A sum of squares for a compass model on an infinite decorated chain of three sites per cell

Each site has a spin ½ with Pauli matrices X, Y, Z, and a string is a product of these. H is the sum of h over all shifts of the site numbers by multiples of 3. Enclose the ground-state energy per cell, e₀, for
  (a) h = −X₁X₃ − Z₂Z₃ − X₂X₅ − Y₃Y₄ − X₃X₆
  (b) h = −2X₁X₃ − 4Z₂Z₃ − 2X₂X₅ − X₃X₄ − 4Y₃Y₆
  (c) h = 3Y₁Y₃ + Z₂Z₃ + X₂X₅ + X₃X₄ + X₃X₆

Bounds are rounded outwards (lower ones down, upper ones up). Unless stated otherwise, percentages come from the rounded numbers as printed.

(a) Giving each term its own lowest eigenvalue, e₀ ≥ −5. The aim is to write the energy as a constant plus squares A†A, whose means cannot be negative. H is unchanged by shifts. Average the ground state over them, and write ≃ between operators that then have equal means. In A†A, two strings with real coefficients leave a cross term only if they commute, and a relative factor i reverses that. Take
  A₁ = 5 − Z₂Z₃ − 5X₂X₅
    A₁² = 51 − 10Z₂Z₃ − 50X₂X₅
  A₂ = 8 − 10X₃X₆ − 3iX₁Z₂Y₃ + 3iX₁Z₃Y₄ − 2iX₃Z₅Y₆ + 4iX₃Z₆Y₇
    A₂†A₂ = 202 − 160X₃X₆ − 60X₁Z₂Z₃X₆ − 60X₁Y₃Y₄X₆ − 40Z₅Z₆ − 80Y₆Y₇ ≃ 202 − 160X₃X₆ − 60X₁Z₂Z₃X₆ − 60X₁Y₃Y₄X₆ − 40Z₂Z₃ − 80Y₃Y₄
  A₃ = 4 − 3X₁X₃ − 2Z₂Z₃ − 2Y₃Y₄ + iZ₂Y₃X₆ − iZ₃Y₄X₆
    A₃†A₃ = 35 − 24X₁X₃ − 16Z₂Z₃ − 16Y₃Y₄ + 6X₁Z₂Z₃X₆ + 6X₁Y₃Y₄X₆ − 8X₃X₆
Let W = 4A₁² + A₂†A₂ + 10A₃†A₃, and compare it with the energy term by term:
operator | coefficient in W | in 240h
X₁X₃ | 10·(−24) = −240 | −240
Z₂Z₃ | 4·(−10) − 40 + 10·(−16) = −240 | −240
X₂X₅ | 4·(−50) = −200 | −240
Y₃Y₄ | −80 + 10·(−16) = −240 | −240
X₃X₆ | −160 + 10·(−8) = −240 | −240
X₁Z₂Z₃X₆ | −60 + 10·6 = 0 | 0
X₁Y₃Y₄X₆ | −60 + 10·6 = 0 | 0
1 | 4·51 + 202 + 10·35 = 756 | 0
So 240h ≃ W − 756 − 40X₂X₅. As ⟨W⟩ ≥ 0 and no string's mean exceeds 1 in size, e₀ ≥ (−756 − 40)/240 = −199/60 ≥ −3.3167.

For an upper bound, take the state (unnormalized, with Z = 1 on ↑), repeated every three sites:
  4|↑↑↑⟩ + 5|↑↑↓⟩ + 4|↑↓↑⟩ + 3|↑↓↓⟩ + 3|↓↑↑⟩ + 4|↓↑↓⟩ + 5|↓↓↑⟩ + 4|↓↓↓⟩ on sites 2, 3 and 4, with ⟨X₂⟩ = ⟨X₄⟩ = 32/33, ⟨X₃⟩ = 31/33, ⟨Z₂Z₃⟩ = ⟨Y₃Y₄⟩ = 8/33
A term's mean is the product of its parts' means in the blocks. This gives ⟨h⟩ = −(32/33)·(31/33) − 8/33 − (32/33)·(32/33) − 8/33 − (31/33)·(31/33) = −3505/1089 ≤ −3.2185.

Hence −3.3167 ≤ e₀ ≤ −3.2185, a gap of 3.1% of the trial energy's depth below the spectrum's mean (at 0). A ring of 12 sites gives −3.236 (uncertified). Of the unrounded lower bound's slack in that ring, in shares rounded to add up, the squares in turn hold 21%, 31%, 40%, and the leftover terms 8%.

(b) Term by term, e₀ ≥ −13. Average as before. Take
  A₁ = 2 − 2X₂X₅ − Z₅Z₆
    A₁² = 9 − 8X₂X₅ − 4Z₅Z₆ ≃ 9 − 8X₂X₅ − 4Z₂Z₃
  A₂ = 6 − 4Y₃Y₆ − 2X₄X₆ − 3Z₅Z₆ − X₆X₇
    A₂² = 66 − 48Y₃Y₆ − 24X₄X₆ − 36Z₅Z₆ − 12X₆X₇ + 4X₄X₇ ≃ 66 − 48Y₃Y₆ − 24X₁X₃ − 36Z₂Z₃ − 12X₃X₄ + 4X₁X₄
Let W = 3A₁² + A₂²:
operator | in W | in 12h
X₁X₃ | −24 | −24
Z₂Z₃ | 3·(−4) − 36 = −48 | −48
X₂X₅ | 3·(−8) = −24 | −24
X₃X₄ | −12 | −12
Y₃Y₆ | −48 | −48
X₁X₄ | 4 | 0
1 | 3·9 + 66 = 93 | 0
So 12h ≃ W − 93 − 4X₁X₄. Thus e₀ ≥ (−93 − 4)/12 = −97/12 ≥ −8.0834.

For an upper bound, take these blocks side by side, repeated every three sites:
  |↑⟩ + |↓⟩ on site 1, with ⟨X₁⟩ = 1
  6|↑↑⟩ + (2 − 4i)|↑↓⟩ − 4|↓↑⟩ + (−2 + 5i)|↓↓⟩ on sites 2 and 3, with ⟨X₂⟩ = −96/101, ⟨X₃⟩ = 40/101, ⟨Y₃⟩ = −88/101, ⟨Z₂Z₃⟩ = 29/101
This gives ⟨h⟩ = −2·(40/101) − 4·(29/101) − 2·(−96/101)·(−96/101) − 40/101 − 4·(−88/101)·(−88/101) ≤ −7.1800.

Hence −8.0834 ≤ e₀ ≤ −7.1800, a gap of 13% of the trial energy's depth below the spectrum's mean (at 0). A ring of 12 sites gives −7.407. The squares hold 22%, 78%, and the leftover terms 0%.

(c) Term by term, e₀ ≥ −7. Average as before. Take
  A₁ = 3 + Z₂Z₃ + 3X₂X₅
    A₁² = 19 + 6Z₂Z₃ + 18X₂X₅
  A₂ = 3 + 3Y₁Y₃ + Z₂Z₃ − 2X₃X₇
    A₂² = 23 + 18Y₁Y₃ + 6Z₂Z₃ − 12X₃X₇
  A₃ = 5Y₄ + 6Y₆ + iZ₅X₆ − 2iX₃Z₆ − 2iZ₆X₇
    A₃†A₃ = 70 + 60Y₄Y₆ + 12Z₅Z₆ + 24X₃X₆ + 24X₆X₇ + 8X₃X₇ ≃ 70 + 60Y₁Y₃ + 12Z₂Z₃ + 24X₃X₆ + 24X₃X₄ + 8X₃X₇
Let W = 4A₁² + 2A₂² + 3A₃†A₃:
operator | in W | in 72h
Y₁Y₃ | 2·18 + 3·60 = 216 | 216
Z₂Z₃ | 4·6 + 2·6 + 3·12 = 72 | 72
X₂X₅ | 4·18 = 72 | 72
X₃X₄ | 3·24 = 72 | 72
X₃X₆ | 3·24 = 72 | 72
X₃X₇ | 2·(−12) + 3·8 = 0 | 0
1 | 4·19 + 2·23 + 3·70 = 332 | 0
So 72h ≃ W − 332. As ⟨W⟩ ≥ 0, e₀ ≥ −83/18 ≥ −4.6112.

For an upper bound, take these blocks side by side, repeated every six sites:
  3|↑↑⟩ − |↑↓⟩ − |↓↑⟩ + 3|↓↓⟩ on sites 1 and 3, with ⟨X₁⟩ = ⟨X₃⟩ = −3/5, ⟨Z₃⟩ = 0, ⟨Y₁Y₃⟩ = −4/5
  |↑↑⟩ + |↑↓⟩ − |↓↑⟩ − |↓↓⟩ on sites 2 and 5, with ⟨X₂⟩ = ⟨X₂X₅⟩ = −1, ⟨Z₂⟩ = ⟨Z₅⟩ = 0, ⟨X₅⟩ = 1
  3|↑↑⟩ + |↑↓⟩ + |↓↑⟩ + 3|↓↓⟩ on sites 4 and 6, with ⟨X₄⟩ = ⟨X₆⟩ = 3/5, ⟨Z₆⟩ = 0, ⟨Y₄Y₆⟩ = −4/5
The terms of h and of its shift by 3 give e₀ ≤ [3·(−4/5) − 1 + (−3/5)·(3/5) + (−3/5)·(3/5) + 3·(−4/5) − 1 + (3/5)·(−3/5) + (3/5)·(−3/5)]/2 = −4.12.

Hence −4.6112 ≤ e₀ ≤ −4.12, a gap of 12% of the trial energy's depth below the spectrum's mean (at 0). A ring of 12 sites gives −4.468. The squares hold 20%, 60%, 20%.